The two lowest S° levels of four bosons on a centre of charge 18, by Lehmann's method

Four identical spinless bosons of unit mass and charge −1 move around a fixed charge Z = 18. In the continuum and in atomic units, H = Σᵢ(pᵢ²/2 − 18/rᵢ) + Σᵢ<ⱼ 1/rᵢⱼ. The sector S° has L = 0 and odd parity, with multiplets at E₁ ≤ E₂ ≤ …. Enclose E₁ and E₂.

Bounds and ranges are rounded outwards (lower ends down, upper ends up), with c and η rounded up. Gaps and the last table's ranges come from the printed numbers.

For a large nuclear charge Z, first-order perturbation theory gives:
order as Z → ∞ | configuration | energy | at Z = 18
1 | 93.3% 1s2p3p4p and 6.7% 1s2p3d4d | −(205/288)Z² + 0.6080Z | −219.68
2 | 93.3% 1s2p3d4d and 6.7% 1s2p3p4p | −(205/288)Z² + 0.6335Z | −219.22
3 | 95.5% 1s2p3p5p and 4.5% 1s2p3d5d | −(1261/1800)Z² + 0.5582Z | −216.93

Lehmann's method needs a proved count of the S° levels below some ρ. Bazley's inequality 1/r₁₂ ≥ P(P r₁₂ P)⁻¹P gives solvable Hamiltonians below H, where P projects on pairs from a set of hydrogenic and compact Slater-type orbitals. All omitted orbitals of each l are lowered to the first of them (marked ≥) and feel no repulsion, so the lowest state that uses one is infinitely degenerate, and caps every bound.
orbitals | states | cap (core + omitted orbitals) | E₁ ≥ | E₂ ≥ | E₃ ≥
no repulsion | – | – | −230.625 | −230.625 | −226.98
1s, 2p–5p, 3d–5d | 112 | P° + ≥4f, ≥4f at −218.971 | −221.478 | −220.869 | −218.971
1s, 2p–5p, 3d–5d, 4f + 2 compact | 330 | Pᵉ + ≥6p at −217.614 | −220.776 | −220.424 | −217.984
1s, 2p–6p, 3d–6d, 4f + 5 compact | 1620 | Pᵉ + ≥7p at −216.168 | −220.445 | −220.094 | −217.653
1s, 2p–6p, 3d–6d, 4f + 25 compact | 38861 | Pᵉ + ≥7p at −216.018 | −220.250 | −219.835 | −217.455

From above, 500 Gaussians exp(−Σ aᵢⱼ rᵢ·rⱼ) times u·(v × w), with u, v and w linear in the rᵢ, projected on S°, give E₁ ≤ −220.1742 and E₂ ≤ −219.7674. E₁ and E₂ are at least 0.33 apart; E₂ and E₃ are at least 2.3 apart. So exactly two levels lie below ρ = −217.455.

If (H − x)(H − ρ)/(H + c) is negative on a j-dimensional trial space, with H + c > 0, at least j levels lie between x and ρ. For normalized Ritz vectors ψᵢ with values Uᵢ, the inverse is needed only on Rᵢ = (H − Uᵢ)ψᵢ, and only from above (Goerisch). Split H into kinetic and potential energy, T + V. In this sector H ≥ −220.25, so a dilation gives 0.9T + V ≥ −220.25/0.9. Hence H + c ≥ 0.1(T + 40) for c = 248.8 ≥ 0.1 × 40 + 220.25/0.9. Heat kernels then give a matrix η ≥ ⟨Rᵢ,(T + 40)⁻¹Rⱼ⟩. As (ρ + c)/0.1 ≤ 314, level i loses about 314ηᵢᵢ/(ρ − Uᵢ) while that is well below the spacings. Otherwise a higher vector's loss can drag down the levels beneath it. The proved bounds solve the whole 2×2 problem, in ball arithmetic.
15 Gaussians (1.8 s): U = −219.854, −217.011. The last isn't below ρ, so this count gives no lower bound.
50 Gaussians (10 s):
  U₁ = −220.141, ‖R₁‖² = 4670, η₁₁ = 0.0242, proved E₁ ≥ −226.88
  U₂ = −219.662, ‖R₂‖² = 4990, η₂₂ = 0.0658, proved E₂ ≥ −222.51
180 Gaussians (98 s):
  U₁ = −220.171, ‖R₁‖² = 1080, η₁₁ = 0.00225, proved E₁ ≥ −220.502
  U₂ = −219.762, ‖R₂‖² = 1190, η₂₂ = 0.00470, proved E₂ ≥ −220.314
500 Gaussians (830 s):
  U₁ = −220.1742, ‖R₁‖² = 332, loss ≈ 314 × 2.60×10⁻⁴/2.72 = 0.030, proved E₁ ≥ −220.2047
  U₂ = −219.7674, ‖R₂‖² = 489, loss ≈ 314 × 6.12×10⁻⁴/2.31 = 0.083, proved E₂ ≥ −219.8496

Lower bounds with 500 Gaussians, and gaps relative to binding energies of about 7.53 and 7.13:
method | E₁ | E₂
comparison Hamiltonian | −220.250 (1.0%) | −219.835 (0.95%)
Lehmann without the weight 1/(H + c) | −435 (2900%) | −340 (1700%)
one vector, ρ = the next comparison level | −220.386 (2.8%) | −219.8501 (1.2%)
one vector, ρ = the bound just proved for the level above | −220.395 (2.9%) | −219.8501 (1.2%)
both vectors together | −220.2047 (0.41%) | −219.8496 (1.2%)
For E₁, moving ρ from −219.835 to −217.455 by including the higher vector narrows the gap by a factor of 6.9.

Only a core of unnatural parity couples with a free boson to S°. The S° continuum starts at the lowest Pᵉ level of three bosons, which a separate calculation puts in [−212.643, −212.641]. The best enclosures follow, with each binding energy also written as 112.5/ν². The last two columns are the trial states', and uncertified.
i | Eᵢ | Eᵢ − E₁ | binding | ν | ⟨Σrᵢ⟩ | repulsion
1 | [−220.2047, −220.1742] | 0 | [7.531, 7.564] | [3.8565, 3.8651] | 2.57 | 9.958
2 | [−219.835, −219.7674] | [0.339, 0.438] | [7.124, 7.194] | [3.954, 3.974] | 2.39 | 10.31